Raising a lower bound for paired electrons, a few operators at a time: 12 electrons in 8 orbitals of acrylic acid with its O4–C3–O5–H9 dihedral at 0°

Acrylic acid (C₃H₄O₂, SMILES C=CC(=O)O, with its heavy atoms numbered from the left), with its O4–C3–O5–H9 dihedral at 0°. Bond lengths in Å: C1–C2 1.32; C3–O4 1.20. We keep 12 electrons in 8 localized RHF/6-31G orbitals, and freeze the other 26. Filled in the mean field: 1 = σ(C1–C2), 2 = sp(O4), 3 = sp(O5), 4 = p(O5), 5 = π(C3–O4), 6 = p(O4). Empty: 7 = π*(C3–O4), 8 = σ*(C1–C2).

We keep only the states in which every orbital is empty or holds a pair (seniority zero), so that each orbital is a pseudospin. Let b_p remove the pair from orbital p, and n_p = b_p†b_p. Operators on different orbitals commute, b_p b_p = 0 and b_p b_p† = 1 − n_p. Then H = Σ ε_p n_p + Σ_(p<q) [V_pq n_p n_q + K_pq (b_p†b_q + b_q†b_p)], where ε is the energy of a pair, V the repulsion of two pairs and K the exchange integral. It is defined by these rounded values, in millihartree, and any others are zero.
ε1 = −6523, ε2 = −9824, ε3 = −8284, ε4 = −8078, ε5 = −9118, ε6 = −9377, ε7 = −7802, ε8 = −3959
V12 = 758, V13 = 713, V14 = 728, V15 = 880, V16 = 846, V17 = 1024, V18 = 2440, V23 = 765, V24 = 868, V25 = 2287, V26 = 2604, V27 = 1699, V28 = 744, V34 = 2589, V35 = 925, V36 = 868, V37 = 1270, V38 = 741, V45 = 1043, V46 = 984, V47 = 1334, V48 = 751, V56 = 2314, V57 = 1704, V58 = 869, V67 = 1798, V68 = 829, V78 = 1027
K15 = 1, K17 = 4, K18 = 145, K24 = 2, K25 = 77, K26 = 105, K27 = 42, K34 = 81, K35 = 1, K36 = 1, K37 = 10, K38 = 1, K45 = 7, K46 = 1, K47 = 49, K56 = 28, K57 = 140, K67 = 11, K78 = 2

E₀ is the lowest energy of this H for 6 pairs. Leaving out states can only raise the energy, so a lower bound for this H is not one for the whole active space. ⟨H⟩ is linear in the moments, the expectation values of normal-ordered products. As H is real, we can take the state to be real, so that a product and its adjoint have the same moment. Minimizing ⟨H⟩ over all values of the moments that meet a chosen set of necessary conditions is a semidefinite program, and gives a lower bound (the moment or sum-of-squares hierarchy, or bootstrap).

The conditions that we impose are:
- Products of occupations have the moments of some probability distribution over determinants with 6 pairs. Any other moment has the box bounds ±0.5.
- The square O†O has ⟨O†O⟩ ≥ 0 for every real combination O of the operators in a chosen basis, so that their moment matrix ⟨A†B⟩ is positive semidefinite. The basis can hold products of b, b† and n on up to two orbitals. The matrix has a block for each change in the number of pairs: b (with nb), b† (with nb†), b†b (with 1, n and nn), bb and b†b†. A moment enters the program when it first appears in H or in a condition, so a larger basis can bring new unknowns. So we test a candidate on the known part of its matrix, leaving out the operators whose products with it are new moments.

This H is small enough to diagonalize, so we do that first. To make a trial state, we take the main kets of the exact lowest state, and optimize and round their amplitudes. This trial state, which we don't normalize, gives an upper bound. Its kets list the orbitals that hold a pair.
ψ = 200|1 2 3 4 5 6⟩ − 27|1 2 3 4 6 7⟩ − 11|2 3 4 5 6 8⟩ − 6|1 2 3 5 6 7⟩ − 3|1 3 4 5 6 7⟩ + 2|2 3 4 6 7 8⟩
Its energy is U ≈ −32061.420, and its correlation energy, counted from its first ket, is 29. The orbitals hold 1.99, 2.00, 2.00, 2.00, 1.96, 2.00, 0.04 and 0.01 electrons. By the gap we mean U minus the lower bound, and by a gain or loss a rise or fall of the lower bound. We also use E₀ to judge our progress and decide when to stop.

We start with these operators in the basis:
Block b: b1, b2, b3, b4, b5, b6, b7, b8
The bound is then −32349.0.

At each step we look for single operators or small groups that would rule out the current minimizer, and shortlist them, mainly by cheap estimates that use ψ. We try each candidate by solving again, and keep the one that raises the bound most per operator. Those that we show or work through are picked afterwards: the winner, and a sample that favours large gains and violations. Choices are made before rounding, and ties or very near ties are broken arbitrarily. Gains, losses and computed bounds follow from the rounded gaps, so a very small gain or loss shows as zero. Moments, matrix entries, weights and other diagnostics are each rounded from unrounded values, so they can disagree in the last digits, or show as zero when small. Numbers are computed in floating point unless they are called proved. Proved bounds are rounded outwards, and the windows between them come from the printed numbers, as do percentages. By the minimizer we mean the optimal moments, taken near their analytic centre if they aren't unique.

The dual solution is a certificate: it writes ⟨H⟩ as the bound plus nonnegative terms, such as weighted squares. A term's slack is its value in ψ, so the slacks add up to the gap and show where the bound, or ψ, falls short. In a tight certificate, an operator's square can therefore have a large weight only if the operator nearly annihilates ψ. A certificate's split into squares isn't unique, so squares that we quote in different places can come from different splits.

Step 1. The gap is 287.6. We try 31 candidates, and show 8.
Terms with most slack, taking at most one from each block: 161(0.5 + ⟨b3†b4⟩) has 80; the square of b5 + 0.95 b2 + 0.94 b6 + 0.49 b7 + … with weight 30 has 80.
(a) The minimizer has ⟨b3†b4⟩ = −0.5 (0.00 in ψ; coefficient 162 in ⟨H⟩, counting every term with this moment), ⟨n3⟩ = 1, ⟨n4⟩ = 1 and ⟨n3n4⟩ = 1. For O = b4†b3 + 0.8 n4 − 0.6 n3n4,
⟨O†O⟩ = [⟨n3⟩ − ⟨n3n4⟩] + 0.64⟨n4⟩ + 0.36⟨n3n4⟩ + 1.6⟨b3†b4⟩ − 0.96⟨n3n4⟩ = 0.00 + 0.64 + 0.36 − 0.80 − 0.96 = −0.76, against 0.041 in ψ.
Adding b4†b3, n4 and n3n4 would constrain ⟨b3†b4⟩, whose box-bound term has slack 80. They gain 80.3.
(b) The minimizer has ⟨b2†b6⟩ = −0.5 (0.00 in ψ; coefficient 210 in ⟨H⟩), ⟨n2⟩ = 1, ⟨n6⟩ = 0.98 and ⟨n2n6⟩ = 0.98. For O = b6 − 0.9 n2b6 + 0.4 b2,
⟨O†O⟩ = ⟨n6⟩ + 0.81⟨n2n6⟩ + 0.16⟨n2⟩ − 1.8⟨n2n6⟩ + 0.8⟨b2†b6⟩ = 0.98 + 0.79 + 0.16 − 1.76 − 0.40 = −0.23, against 0.17 in ψ.
Adding n2b6 would bring in 6 new moments. It gains 94.0.
(c) For O = n3b4† + n4b3†,
⟨O†O⟩ = [⟨n3⟩ − ⟨n3n4⟩] + [⟨n4⟩ − ⟨n3n4⟩] + 2⟨b3†b4⟩ = 0.00 + 0.00 − 1.00 = −1.00, against less than 0.01 in ψ.
Adding n3b4† and n4b3† would constrain ⟨b3†b4⟩, whose box-bound term has slack 80. They gain 80.3.
Gains from other candidates: n1b2 → 0.2; n2b4 → 0.2; n3b4 → 74.7; n4b3 → 68.8; b2†, b5† and b6† → 200.8.
We keep n2b6. To see why n2b6 and b6 go together, note that n2b6|1 2 3 4 5 6⟩ = b6|1 2 3 4 5 6⟩. So this ket of ψ is annihilated by n2b6 − b6. Its square averages to less than 0.001 in ψ, against 1.0 for n2b6 alone. The new certificate has n2b6 in the square of b6 − 0.99 n2b6 + 0.12 b2 + 0.03 b5, with weight 894.

In tables, O combines the new operators, and perhaps some already in the basis, so that its square has a negative average at the minimizer.

Step 2. The gap is 193.6. We try 32 candidates, and show 9.
Terms with most slack: 160(0.5 + ⟨b3†b4⟩) has 80; 135(0.5 + ⟨b2†b5⟩) has 68; 52(0.5 + ⟨n2b5†b6⟩) has 26.
The off-diagonal moments that lower the minimizer's energy most, relative to ψ, are ⟨b3†b4⟩ = −0.5 (0.00 in ψ; coefficient 162 in ⟨H⟩), ⟨b2†b5⟩ = −0.5 (0.00 in ψ; coefficient 154 in ⟨H⟩), ⟨b5†b6⟩ = −0.46 (0.00 in ψ; coefficient 56 in ⟨H⟩) and ⟨b2†b6⟩ = −0.10 (0.00 in ψ; coefficient 210 in ⟨H⟩).
The minimizer has ⟨b2†b5⟩ = −0.5 (0.00 in ψ; coefficient 154 in ⟨H⟩), ⟨b3†b5⟩ = 0.5 (0.00 in ψ; coefficient 2 in ⟨H⟩), ⟨b2†b3⟩ = 0.49 (0.00 in ψ; coefficient 0 in ⟨H⟩), ⟨n2⟩ = 0.99, ⟨n3⟩ = 1 and ⟨n5⟩ = 1. For O = b2† − b3† + b5†,
⟨O†O⟩ = [1 − ⟨n2⟩] + [1 − ⟨n3⟩] + [1 − ⟨n5⟩] − 2⟨b2†b3⟩ + 2⟨b2†b5⟩ − 2⟨b3†b5⟩ = 0.01 + 0.00 + 0.00 − 0.98 − 1.00 − 1.00 = −2.97, against 0.02 in ψ.
Adding b2†, b3† and b5† would constrain ⟨b2†b5⟩, whose box-bound term has slack 68. They gain 67.6.
Other candidates:
add | O | ⟨O†O⟩ | in ψ | gain
1, b5†b2, b6†b2 | b5†b2 + 0.9 b6†b2 + 0.4 | −1.2 | 0.18 | 73.9
n2b5 | b5 − 0.9 n2b5 + 0.5 b2 | −0.23 | 0.26 | 49.4
n3b4 | b4 − 0.9 n3b4 + 0.4 b3 | −0.23 | 0.17 | 74.8
n4b3 | b3 − 0.9 n4b3 + 0.4 b4 | −0.23 | 0.17 | 69.7
n5b3 | b3 − 0.9 n5b3 − 0.4 b5 | −0.23 | 0.18 | 0.4
n6b3 | b3 − 0.9 n6b3 + 0.4 b6 | −0.23 | 0.17 | 1.0
n6b5 | b5 − 0.9 n6b5 + 0.5 n2b6 | −0.24 | 0.26 | 20.5
n3b4†, n4b3† | n3b4† + n4b3† | −1.0 | <0.01 | 80.2
We keep n3b4. Note that n3b4|1 2 3 4 5 6⟩ = b4|1 2 3 4 5 6⟩. So this ket of ψ is annihilated by n3b4 − b4. Its square averages to 0 in ψ, against 1.0 for n3b4 alone. The new certificate has n3b4 in the square of b4 − n3b4 + 0.07 b3, with weight 1220.

Step 3. The gap is 118.8. We try 31 candidates, and show 9.
Terms with most slack: 135(0.5 + ⟨b2†b5⟩) has 68; 52(0.5 + ⟨n2b5†b6⟩) has 26; the square of b6 − 0.98 n2b6 + 0.29 b7 + 0.13 b2 + … with weight 823 has 15.
(a) The minimizer has ⟨n3b4†b6⟩ = −0.5 (0.00 in ψ; coefficient 0 in ⟨H⟩), ⟨n6⟩ = 1, ⟨n3n4⟩ = 1.00, ⟨n4n6⟩ = 1 and ⟨n3n4n6⟩ = 1.00. For O = n3b4 − 0.9 n6b4 + 0.4 b6,
⟨O†O⟩ = ⟨n3n4⟩ + 0.81⟨n4n6⟩ + 0.16⟨n6⟩ − 1.8⟨n3n4n6⟩ + 0.8⟨n3b4†b6⟩ = 1.00 + 0.81 + 0.16 − 1.80 − 0.40 = −0.23, against 0.17 in ψ.
Adding n6b4 would bring in 6 new moments. It gains 0.5. The new minimizer satisfies this square mainly by moving ⟨n3b4†b6⟩ from −0.5 to −0.05.
(b) The minimizer has ⟨b2†b5⟩ = −0.5 (0.00 in ψ; coefficient 154 in ⟨H⟩), ⟨n2⟩ = 0.99, ⟨n5⟩ = 1 and ⟨n2n5⟩ = 0.99. For O = b2 − 0.9 n5b2 + 0.4 b5,
⟨O†O⟩ = ⟨n2⟩ + 0.81⟨n2n5⟩ + 0.16⟨n5⟩ − 1.8⟨n2n5⟩ + 0.8⟨b2†b5⟩ = 0.99 + 0.80 + 0.16 − 1.78 − 0.40 = −0.23, against 0.19 in ψ.
Adding n5b2 would bring in 7 new moments. It gains 49.9.
Gains from other candidates: the constant, b5†b2 and b6†b2 → 73.7; n2b5 → 49.4; n4b1 → 0.2; n4b5 → 0.4; n6b2 → 9.6; b4†, b5† and n2b6† → 26.8; n2b5† and n5b2† → 67.1.
We keep n5b2. Note that n5b2|1 2 3 4 5 6⟩ = b2|1 2 3 4 5 6⟩. So this ket of ψ is annihilated by n5b2 − b2. Its square averages to 0.018 in ψ, against 1.0 for n5b2 alone. The new certificate has n5b2 in the square of b2 − n5b2 + 0.24 b5 + 0.12 n2b6, with weight 275.

Step 4. The gap is 68.9. We try 31 candidates, and show 12.
(a) The minimizer has ⟨b5†b6⟩ = −0.5 (0.00 in ψ; coefficient 56 in ⟨H⟩), ⟨n5⟩ = 0.96, ⟨n6⟩ = 1 and ⟨n5n6⟩ = 0.96. For O = b6 − 0.9 n5b6 + 0.5 b5,
⟨O†O⟩ = ⟨n6⟩ + 0.81⟨n5n6⟩ + 0.25⟨n5⟩ − 1.8⟨n5n6⟩ + ⟨b5†b6⟩ = 1.00 + 0.78 + 0.24 − 1.73 − 0.50 = −0.21, against 0.27 in ψ.
Adding n5b6 would bring in 6 new moments. It gains 20.2.
(b) The minimizer has ⟨n3b4†b6⟩ = −0.49 (0.00 in ψ; coefficient 0 in ⟨H⟩), ⟨n3n4⟩ = 1.00 and ⟨n4n6⟩ = 1. For O = b6 − 0.9 n4b6 + 0.4 n3b4,
⟨O†O⟩ = ⟨n6⟩ + 0.81⟨n4n6⟩ + 0.16⟨n3n4⟩ − 1.8⟨n4n6⟩ + 0.8⟨n3b4†b6⟩ = 1.00 + 0.81 + 0.16 − 1.80 − 0.39 = −0.22, against 0.17 in ψ.
Adding n4b6 would bring in 7 new moments. It gains 1.0. The new minimizer satisfies this square mainly by moving ⟨n3b4†b6⟩ from −0.49 to 0.00.
(c) The minimizer has ⟨n2b5†b6⟩ = −0.5 (0.00 in ψ; coefficient 0 in ⟨H⟩), ⟨n2⟩ = 0.99 and ⟨n2n5⟩ = 0.95. For O = n2b5† + n5b6†,
⟨O†O⟩ = [⟨n2⟩ − ⟨n2n5⟩] + [⟨n5⟩ − ⟨n5n6⟩] + 2⟨n2b5†b6⟩ = 0.04 + 0.00 − 1.00 = −0.96, against 0.02 in ψ.
Adding n2b5† and n5b6† gains 22.1.
Gains from other candidates: b5†b2 and b6†b2 → 22.1; n1b4 → 0.1; n2b5 → 17.3; n2b5, n5b6 and n6b5 → 43.7; n4b7 → 4.6; n6b2 → 9.4; n6b4 → 0.7; n6b5 → 19.8; b1†, b2† and b3† → 0.6.
We keep n5b6. Note that n5b6|1 2 3 4 5 6⟩ = b6|1 2 3 4 5 6⟩. So this ket of ψ is annihilated by n5b6 − b6. Its square averages to 0.018 in ψ, against 1.0 for n5b6 alone. The new certificate has n5b6 in the square of n5b2 − b2 − 0.39 b6 + 0.39 n5b6 + …, with weight 280.

If a square averages to −v at the minimizer, forcing it up to zero should raise the bound by about kv²/2, where k is its stiffness. A new operator often gains more than that, since it allows other squares too. One extra solve gives the stiffness of every square: 1/k = gᵀ(∇²Φ)⁻¹g, where g is the gradient of that average with respect to the independent moments, and Φ = −μ Σ log det is the interior-point solver's barrier, summed over the blocks and scalar inequalities, at the central path's point with μ = gap/200. These estimates can be a poor guide, so we leave them out at steps where box bounds account for much of the gap, and out of a step's table, or its set of worked examples, if that has an estimate far above the gap.

Step 5. The gap is 48.7. We try 32 candidates, and show 11.
Terms with most slack: the square of b2 − 0.94 n5b2 + 0.59 b6 + 0.57 b7 + … with weight 254 has 26.
(a) The minimizer has ⟨b2†b5⟩ = −0.20 (0.00 in ψ; coefficient 154 in ⟨H⟩), ⟨n2⟩ = 0.99, ⟨n5⟩ = 0.95 and ⟨n2n5⟩ = 0.943. For O = b5 + 0.9 b2 − 0.9 n2b5 − 0.8 n5b2,
⟨O†O⟩ = ⟨n5⟩ + 0.81⟨n2⟩ + 1.45⟨n2n5⟩ + 1.8⟨b2†b5⟩ − 3.24⟨n2n5⟩ = 0.95 + 0.80 + 1.37 − 0.36 − 3.06 = −0.30, against 0.038 in ψ.
Adding n2b5 would bring in 6 new moments, and give the enlarged matrix the lowest eigenvalue −0.091, whose eigenvector's square has stiffness 7500, which suggests a gain of 31. It gains 15.8.
(b) The minimizer has ⟨b1†b4⟩ = 0.5 (0.00 in ψ; coefficient 0 in ⟨H⟩), ⟨b4†b5⟩ = 0.47 (0.00 in ψ; coefficient 14 in ⟨H⟩), ⟨b1†b5⟩ = −0.44 (0.00 in ψ; coefficient 2 in ⟨H⟩), ⟨n1⟩ = 1 and ⟨n4⟩ = 1. For O = b1† − b4† + 0.9 b5†,
⟨O†O⟩ = [1 − ⟨n1⟩] + [1 − ⟨n4⟩] + 0.81[1 − ⟨n5⟩] − 2⟨b1†b4⟩ + 1.8⟨b1†b5⟩ − 1.8⟨b4†b5⟩ = 0.00 + 0.00 + 0.04 − 1.00 − 0.79 − 0.85 = −2.60, against 0.01 in ψ.
Adding b1†, b4† and b5† would give eigenvalue −0.93 and stiffness 5.1, so we expect 2.2. They gain 2.2.
Gains from other candidates: b2†b5 and b6†b5 → 9.1; n1b3 → 0.0; n2b4 → 0.7; n3b6 → 0.5; n4b5 → 2.5; n4b7 → 5.1; n6b5 → 1.9; n2b5† and n5b2† → 15.7; b2†b5†, b5†b6† and b5†b7† → 14.8.
We keep n2b5. Note that n2b5|1 2 3 4 5 6⟩ = b5|1 2 3 4 5 6⟩. So this ket of ψ is annihilated by n2b5 − b5. Its square averages to less than 0.001 in ψ, against 1.0 for n2b5 alone. The new certificate has n2b5 in the square of n2b5 − 0.97 b5 + 0.61 n5b2 + 0.59 b6 + …, with weight 114.

Step 6. The gap is 32.9. We try 31 candidates, and show 7.
Terms with most slack: the square of b6 − 0.72 n2b6 − 0.28 n5b6 + 0.21 b7 + … with weight 1615 has 22.
Off the diagonal, the energy is lowered most by ⟨b2†b6⟩ = −0.11 (0.00 in ψ; coefficient 210 in ⟨H⟩), ⟨b5†b7⟩ = −0.19 (−0.13 in ψ; coefficient 280 in ⟨H⟩) and ⟨b4†b7⟩ = −0.15 (−0.03 in ψ; coefficient 98 in ⟨H⟩).
add | lowest eigenvector of the enlarged matrix | eigenvalue −v | eigenvector's square in ψ | k | kv²/2 | gain
b5†b2, b6†b2 | 0.7 b6†b2 + 0.7 b5†b2 | −0.16 | 0.008 | 1700 | 22 | 7.6
n3b2 | 0.6 n3b2 + 0.5 b3 − 0.4 b2 − 0.4 n5b2 + … | −0.23 | 0.43 | 11 | 0.3 | 0.2
n6b2 | 0.6 n6b2 + 0.6 n2b6 − 0.4 b2 − 0.3 b6 + … | −0.069 | 0.0076 | 5900 | 14 | 13.0
n6b3 | 0.7 b3 − 0.6 n6b3 + 0.3 b6 + 0.1 n3b4 + … | −0.13 | 0.13 | 51 | 0.4 | 1.4
n6b5 | 0.6 n6b5 + 0.5 n5b6 − 0.3 b5 − 0.3 n2b5 + … | −0.11 | 0.016 | 2800 | 17 | 7.7
n6b7 | 0.6 b7 − 0.5 n6b7 − 0.4 b6 + 0.4 n5b6 + … | −0.012 | 0.0033 | 74000 | 5.3 | 4.3
b1†, b4†, b5† | 0.6 b1† − 0.6 b4† + 0.6 b5† | −1.0 | <0.01 | 4.4 | 2.2 | 1.2
We keep n6b2.

Step 7. The gap is 19.91. We try 31 candidates, and show 9.
Terms with most slack: the square of n5b6 − 0.98 b6 − 0.7 b7 − 0.36 b5 + … with weight 118 has 8.
(a) The minimizer has ⟨b5†b6⟩ = −0.19 (0.00 in ψ; coefficient 56 in ⟨H⟩), ⟨n5⟩ = 0.96 and ⟨n5n6⟩ = 0.96. For O = n5b6† + 0.9 b5†,
⟨O†O⟩ = [⟨n5⟩ − ⟨n5n6⟩] + 0.81[1 − ⟨n5⟩] + 1.8⟨b5†b6⟩ = 0.00 + 0.03 − 0.34 = −0.31, against 0.015 in ψ.
Adding b5† and n5b6† would give eigenvalue −0.17 and stiffness 1800, so we expect 26, except that a gain can't exceed the gap. They gain 7.66.
(b) The minimizer has ⟨b3†b4⟩ = −0.061 (0.00 in ψ; coefficient 162 in ⟨H⟩), ⟨n3⟩ = 1.00, ⟨n4⟩ = 1 and ⟨n3n4⟩ = 0.996. For O = b3 + b4 − n4b3 − 0.9 n3b4,
⟨O†O⟩ = ⟨n3⟩ + ⟨n4⟩ + 1.81⟨n3n4⟩ + 2⟨b3†b4⟩ − 3.8⟨n3n4⟩ = 1.000 + 1.000 + 1.803 − 0.122 − 3.785 = −0.104, against 0.011 in ψ.
Adding n4b3 would bring in 11 new moments, and give eigenvalue −0.030 and stiffness 12000, so we expect 5.4. It gains 4.95.
Gains from other candidates: b5†b2 and b6†b2 → 7.65; n3b2 → 0.16; n6b4 → 0.57; n6b5 → 7.66; b1†, b2† and b3† → 0.48; n5b6† and n6b5† → 7.66; b5†b6† and b5†b7† → 5.89.
We keep n6b5.

Step 8. The gap is 12.25. We try 32 candidates, and show 7.
Terms with most slack: the square of b4 − 0.99 n3b4 + 0.17 b7 + 0.07 b3 + … with weight 1092 has 5.9.
Off the diagonal, the energy is lowered most by ⟨b3†b4⟩ = −0.06 (0.00 in ψ; coefficient 162 in ⟨H⟩), ⟨b5†b7⟩ = −0.151 (−0.133 in ψ; coefficient 280 in ⟨H⟩), ⟨b2†b7⟩ = −0.06 (−0.01 in ψ; coefficient 84 in ⟨H⟩) and ⟨b4†b7⟩ = −0.063 (−0.029 in ψ; coefficient 98 in ⟨H⟩).
add | eigenvector | −v | in ψ | k | kv²/2 | gain
b3†b2, b6†b2 | 0.7 b3†b2 + 0.7 b6†b2 | −0.49 | 0 | 17 | 2.0 | 0.68
n1b2 | 0.7 n1b2 + 0.5 b1 − 0.3 b2 − 0.3 n5b2 + … | −0.24 | 0.34 | 3.7 | 0.11 | 0.20
n2b3, n3b6, n6b3 | 0.5 n6b3 + 0.5 n3b6 − 0.4 n2b3 − 0.4 b6 + … | −0.42 | 0.10 | 17 | 1.5 | 1.08
n3b2 | 0.6 n3b2 + 0.5 b3 − 0.3 b2 − 0.3 n5b2 + … | −0.28 | 0.45 | 8.0 | 0.31 | 0.27
n3b5 | 0.6 n3b5 + 0.5 b3 − 0.3 n2b5 − 0.3 b5 + … | −0.28 | 0.44 | 8.4 | 0.33 | 0.26
n4b3 | 0.5 b3 − 0.5 n4b3 + 0.5 b4 − 0.5 n3b4 | −0.032 | 0.0007 | 11000 | 5.6 | 5.28
n3b4†, n4b3† | 0.7 n3b4† + 0.7 n4b3† | −0.063 | 0.0005 | 3000 | 6.0 | 5.28
We keep n4b3.

Step 9. The gap is 6.97. We try 31 candidates, and show 13.
(a) The minimizer has ⟨b2†b3⟩ = 0.5 (0.00 in ψ; coefficient 0 in ⟨H⟩), ⟨n2⟩ = 1.00, ⟨n3⟩ = 1 and ⟨n2n3⟩ = 1.00. For O = b2 − 0.9 n3b2 − 0.4 b3,
⟨O†O⟩ = ⟨n2⟩ + 0.81⟨n2n3⟩ + 0.16⟨n3⟩ − 1.8⟨n2n3⟩ − 0.8⟨b2†b3⟩ = 1.00 + 0.81 + 0.16 − 1.80 − 0.40 = −0.23, against 0.17 in ψ.
Adding n3b2 would bring in 7 new moments. It gains 0.31.
(b) The minimizer has ⟨b1†b2⟩ = 0.5 (0.00 in ψ; coefficient 0 in ⟨H⟩), ⟨n1⟩ = 1.00 and ⟨n1n2⟩ = 1.00. For O = b2 − 0.9 n1b2 − 0.4 b1,
⟨O†O⟩ = ⟨n2⟩ + 0.81⟨n1n2⟩ + 0.16⟨n1⟩ − 1.8⟨n1n2⟩ − 0.8⟨b1†b2⟩ = 1.00 + 0.81 + 0.16 − 1.80 − 0.40 = −0.23, against 0.17 in ψ.
Adding n1b2 would bring in 10 new moments. It gains 0.21.
(c) The minimizer has ⟨b3†b6⟩ = −0.5 (0.00 in ψ; coefficient 2 in ⟨H⟩), ⟨n6⟩ = 0.98 and ⟨n3n6⟩ = 0.98. For O = n3b6† + n6b3†,
⟨O†O⟩ = [⟨n3⟩ − ⟨n3n6⟩] + [⟨n6⟩ − ⟨n3n6⟩] + 2⟨b3†b6⟩ = 0.02 + 0.00 − 1.00 = −0.98, against 0 in ψ.
Adding n3b6† and n6b3† gains 0.75.
Gains from other candidates: b3†b4 and b6†b4 → 0.75; n1b4 → 0.13; n2b3 → 0.30; n3b5 → 0.28; n3b6 → 0.75; n4b2 → 0.03; n4b6 → 0.30; n5b1 → 0.30; n6b4 → 0.24; n6b7 → 0.65.
We keep n3b6.

Step 10. The gap is 6.22. We try 31 candidates, and show 7.
add | O | ⟨O†O⟩ | in ψ | gain
b1†b2, b5†b2 | b1†b2 + b5†b2 | −1.0 | 0.02 | 0.32
n2b4 | b4 − 0.9 n2b4 − 0.4 b2 | −0.23 | 0.17 | 0.13
n4b2 | b2 − 0.9 n4b2 − 0.4 b4 | −0.23 | 0.17 | 0.14
n4b6 | n4b6 − 0.6 b6 − 0.6 n3b6 − 0.5 b4 | −0.31 | 0.29 | 0.38
n5b1 | b1 − 0.9 n5b1 + 0.5 b5 | −0.23 | 0.27 | 0.27
n6b7 | n6b7 + 0.5 b7 + 0.2 n6b5 | −0.026 | 0.0025 | 0.73
b2†, b3†, b5† | b3† − 0.7 b2† − 0.7 b5† | −1.4 | 0.01 | 0.78
We keep n6b7. The new certificate has n6b7 in the square of n6b7 + 0.42 b6 − 0.42 n3b6 + 0.2 n6b5 + …, with weight 133.

Step 11. The gap is 5.49. We try 31 candidates, and show 6.
Terms with most slack: the square of b7 + 0.35 b5 − 0.16 n2b5 + 0.1 b6 + … with weight 817 has 1.8; 0.82(0.5 − ⟨b2†b3⟩) has 0.41.
add | O | ⟨O†O⟩ | in ψ | gain
b1†b6, b5†b6 | b1†b6 + b5†b6 | −1.0 | 0.02 | 0.41
n3b1 | b1 − 0.9 n3b1 − 0.4 n4b3 | −0.20 | 0.17 | 0.06
n3b5 | b5 − 0.9 n3b5 − 0.4 b3 | −0.23 | 0.17 | 0.40
n4b1 | b1 − 0.9 n4b1 − 0.4 b4 | −0.23 | 0.17 | 0.18
n6b4 | b4 − 0.9 n6b4 + 0.4 b6 | −0.23 | 0.17 | 0.73
b1†, n6b5† | b1† + n6b5† | −1.0 | 0.02 | 0.41
We keep n6b4.

Step 12. The gap is 4.76. We try 31 candidates, and show 10.
add | O | ⟨O†O⟩ | in ψ | gain
b1†b6, b5†b6 | b1†b6 + b5†b6 | −1.0 | 0.02 | 0.42
n1b5 | n6b5 − 0.9 n1b5 + 0.4 b1 | −0.23 | 0.17 | 0.39
n2b4 | b4 − 0.9 n2b4 − 0.4 n6b2 | −0.23 | 0.17 | 0.06
n2b7 | b7 − 0.9 n2b7 + 0.1 b2 | −0.0042 | 0.0075 | 0.24
n3b1 | b1 − 0.9 n3b1 − 0.4 n4b3 | −0.16 | 0.17 | 0.07
n3b7 | b7 − 0.8 n3b7 + 0.1 b3 | −0.010 | 0.011 | 0.57
n4b5 | b5 − 0.9 n4b5 + 0.4 n6b4 | −0.23 | 0.17 | 0.18
n5b1 | b1 − 0.9 n5b1 + 0.5 n6b5 | −0.23 | 0.27 | 0.31
n5b4 | b4 − 0.9 n5b4 + 0.5 n6b5 | −0.23 | 0.28 | 0.14
n6b1†, n6b5† | n6b1† + n6b5† | −1.0 | 0.02 | 0.42
We keep n3b7.

Step 13. The gap is 4.19. We try 32 candidates, and show 11.
(a) The minimizer has ⟨n6b1†b5⟩ = −0.5 (0.00 in ψ; coefficient 0 in ⟨H⟩), ⟨n1⟩ = 1.00, ⟨n1n5⟩ = 0.98 and ⟨n5n6⟩ = 0.98. For O = b1 − 0.9 n5b1 + 0.5 n6b5,
⟨O†O⟩ = ⟨n1⟩ + 0.81⟨n1n5⟩ + 0.25⟨n5n6⟩ − 1.8⟨n1n5⟩ + ⟨n6b1†b5⟩ = 1.00 + 0.79 + 0.25 − 1.76 − 0.50 = −0.22, against 0.27 in ψ.
Adding n5b1 would bring in 12 new moments. It gains 0.33.
(b) The minimizer has ⟨b1†b5⟩ = −0.5 (0.00 in ψ; coefficient 2 in ⟨H⟩) and ⟨n5⟩ = 0.98. For O = b5 − 0.9 n1b5 + 0.4 b1,
⟨O†O⟩ = ⟨n5⟩ + 0.81⟨n1n5⟩ + 0.16⟨n1⟩ − 1.8⟨n1n5⟩ + 0.8⟨b1†b5⟩ = 0.98 + 0.79 + 0.16 − 1.76 − 0.40 = −0.23, against 0.17 in ψ.
Adding n1b5 would bring in 14 new moments. It gains 0.41.
(c) The minimizer has ⟨n6⟩ = 1.00 and ⟨n1n6⟩ = 1.00. For O = b1†b6 + b5†b6,
⟨O†O⟩ = [⟨n6⟩ − ⟨n1n6⟩] + [⟨n6⟩ − ⟨n5n6⟩] + 2⟨n6b1†b5⟩ = 0.00 + 0.02 − 1.00 = −0.98, against 0.02 in ψ.
Adding b1†b6 and b5†b6 gains 0.45.
Gains from other candidates: n1b2 → 0.16; n1b3 → 0.09; n2b1 → 0.17; n2b3 → 0.29; n2b4 → 0.05; n4b5 → 0.14; n5b3 → 0.29; b1† and b5† → 0.44.
We keep n1b5. The new certificate has n1b5 in the square of b5 − 0.99 n1b5 − 0.4 n2b5 + 0.4 n6b5 + …, with weight 5.9.

Step 14. The gap is 3.78. We try 32 candidates, and show 6.
add | eigenvector | −v | in ψ | k | kv²/2 | gain
b2†b4, b3†b4 | 0.7 b2†b4 − 0.7 b3†b4 | −0.50 | <0.001 | 4.0 | 0.50 | 0.29
n3b5 | 0.8 n3b5 − 0.3 n6b5 − 0.3 b5 − 0.3 n2b5 + … | −0.063 | 0.19 | 17 | 0.03 | 0.31
n4b5 | 0.7 n4b5 + 0.3 n5b2 − 0.3 n6b5 − 0.3 b5 + … | −0.29 | 0.51 | 1.3 | 0.05 | 0.14
n5b7 | 0.8 n5b7 + 0.3 n6b7 + 0.3 b7 + 0.3 n3b7 + … | −0.010 | 0.013 | 2800 | 0.14 | 0.23
b2†, b3† | 0.7 b2† − 0.7 b3† | −0.50 | <0.001 | 4.0 | 0.50 | 0.29
b3†, n3b2† | 0.7 b3† − 0.7 n3b2† | −0.50 | <0.001 | 4.0 | 0.50 | 0.29
We keep n3b5. The new certificate has n3b5 in the square of n3b7 − 0.72 b5 + 0.46 n2b5 + 0.45 n3b5 + …, with weight 193.

Step 15. The gap is 3.47. We try 32 candidates, and show 10.
Terms with most slack: the square of b7 + 0.45 b5 + 0.41 n6b7 − 0.26 n2b5 + … with weight 487 has 1.5.
add | eigenvector | −v | in ψ | k | kv²/2 | gain
b1†b3, b4†b3, b5†b3 | 0.7 b4†b3 − 0.5 b1†b3 + 0.5 b5†b3 | −0.68 | 0.008 | 2.5 | 0.58 | 0.36
n2b1 | 0.7 b1 − 0.6 n2b1 − 0.1 b2 − 0.1 n6b2 + … | −0.13 | 0.14 | 9.4 | 0.08 | 0.16
n2b4 | 0.8 n2b4 − 0.3 n3b4 − 0.3 b4 − 0.3 n6b4 + … | −0.22 | 0.29 | 1.4 | 0.03 | 0.07
n2b7 | 0.7 n2b7 − 0.4 n6b7 − 0.4 b7 − 0.4 n3b7 + … | −0.0051 | 0.0051 | 11000 | 0.14 | 0.24
n3b1 | 0.8 b1 − 0.6 n3b1 − 0.2 b3 − 0.2 n4b3 + … | −0.13 | 0.17 | 3.5 | 0.03 | 0.07
n4b1 | 0.7 b1 − 0.6 n4b1 − 0.2 n1b5 − 0.1 n6b4 + … | −0.16 | 0.23 | 8.1 | 0.10 | 0.20
n4b2 | 0.7 n4b2 − 0.3 b2 − 0.3 n6b2 − 0.3 n5b2 + … | −0.25 | 0.38 | 1.2 | 0.04 | 0.07
n4b5 | 0.8 n4b5 + 0.2 n5b2 − 0.2 b5 − 0.2 n2b5 + … | −0.28 | 0.43 | 1.3 | 0.05 | 0.15
n5b7 | 0.9 n5b7 + 0.3 n6b7 + 0.3 b7 + 0.3 n3b7 + … | −0.0088 | 0.012 | 3100 | 0.12 | 0.19
n1b4†, n4b1† | 0.7 n1b4† − 0.7 n4b1† | −0.50 | 0.002 | 3.5 | 0.44 | 0.20
We keep n2b7. The new certificate has n2b7 in the square of b7 − 0.86 n2b7 − 0.12 n3b7 + 0.06 b2 + …, with weight 346.

Steps 16 and 17, showing only what we keep:
step | gap | add | O | ⟨O†O⟩ | in ψ | gain
16 | 3.23 | n4b2 | b2 − 0.9 n4b2 + 0.4 n6b4 | −0.19 | 0.17 | 0.28
17 | 2.946 | n4b1 | b1 − 0.9 n4b1 − 0.4 n6b4 | −0.23 | 0.17 | 0.185

Step 18. The gap is 2.761. We try 30 candidates, and show 5.
Gains from some candidates: n1b2 → 0.096; n4b5 → 0.086; n5b1 → 0.032; n6b1 → 0.067; b6†, n3b1† and n4b3† → 0.121.
A larger group can help where its members can't. So when progress is slow, we may also add many of a block's operators at once, and repeatedly drop those that the certificate needs least. Of the groups along the way that are small enough for one step (never over 14) and keep over 15% of the gain that the pruning starts with, we take the one that gains most per operator. Blocks that lack fewer than four operators are left out. A dash means that the operators added gain too little to be worth pruning, or that pruning left no such group. In blocks b†b and b† the pruning starts from only 40 of the missing operators.
block | missing operators | gain from all | group left by pruning | its gain | per operator
b†b | 93 | 2.655 | b1†b2, b1†b5, b2†b3, b2†b4, b2†b5, b2†b8, b5†b8, b6†b3, b6†b4, b6†b8 | 0.096 | 0.010
b | 39 | 1.272 | n4b5, n4b7, n5b7 | 0.885 | 0.295
b† | 64 | 2.655 | n4b1†, n2b4†, n5b2†, n2b6†, n6b2†, n7b2†, n5b3†, n3b6†, n7b3†, n4b6†, n7b4†, n5b6†, n8b5†, n7b6† | 0.182 | 0.013
bb | 28 | 0.000 | – | – | –
b†b† | 28 | 0.276 | – | – | –
We keep n4b5, n4b7 and n5b7.

Steps 19 to 22, showing only what we keep:
step | gap | add | O | ⟨O†O⟩ | in ψ | gain
19 | 1.876 | n1b2 | n4b2 − 0.9 n1b2 − 0.4 n4b1 | −0.23 | 0.17 | 0.100
20 | 1.776 | n6b1 | b1 − 0.9 n6b1 − 0.4 n3b6 | −0.23 | 0.17 | 0.067
21 | 1.709 | n3b1 | b1 − 0.9 n3b1 − 0.4 n4b3 | −0.23 | 0.17 | 0.058
22 | 1.651 | n1b8 | b8 − 0.6 n1b8 + 0.06 b1 | −0.00011 | 0.000032 | 0.065

At step 20 we also tried adding many operators at once and pruning them, but got no better small group. With 24 operators added, the bound is −32063.006 and the gap is 1.586. We stop here to keep the program small.

Gains from completing one block: b†b → 1.480; b → 0.097; b† → 1.480; bb → 0.008; b†b† → 0.079.
Putting every allowed operator into the basis would leave a gap of 0.106.

The sum-of-squares certificate for the conditions that we chose, rounded to rational numbers and verified in exact arithmetic, proves E₀ ≥ −32063.006. These are some of its main squares:
weight | operator | slack
27501 | b7 − 0.28 n2b7 − 0.25 n3b7 − 0.24 n4b7 + … | 0.05
2572 | b8 − 0.83 n1b8 + 0.06 b1 | 0.03
1162 | n3b7 − 0.38 n2b7 − 0.31 n5b7 − 0.19 n4b7 + … | 0.12
957 | n6b7 − 0.22 n2b7 + 0.21 b6 − 0.19 n3b6 + … | 0.26
799 | n4b7 − 0.51 n2b7 − 0.35 n5b7 − 0.31 b5 + … | 0.14
627 | b5 − 0.59 n2b5 − 0.35 n6b5 + 0.14 n5b7 + … | 0.40

With the trial state, we have proved −32063.006 ≤ E₀ ≤ −32061.419, a window of 1.587, or 5.5% of ψ's correlation energy. Our earlier diagonalization gave E₀ ≈ −32061.526, so the lower bound is off by 1.480 and the upper by 0.107.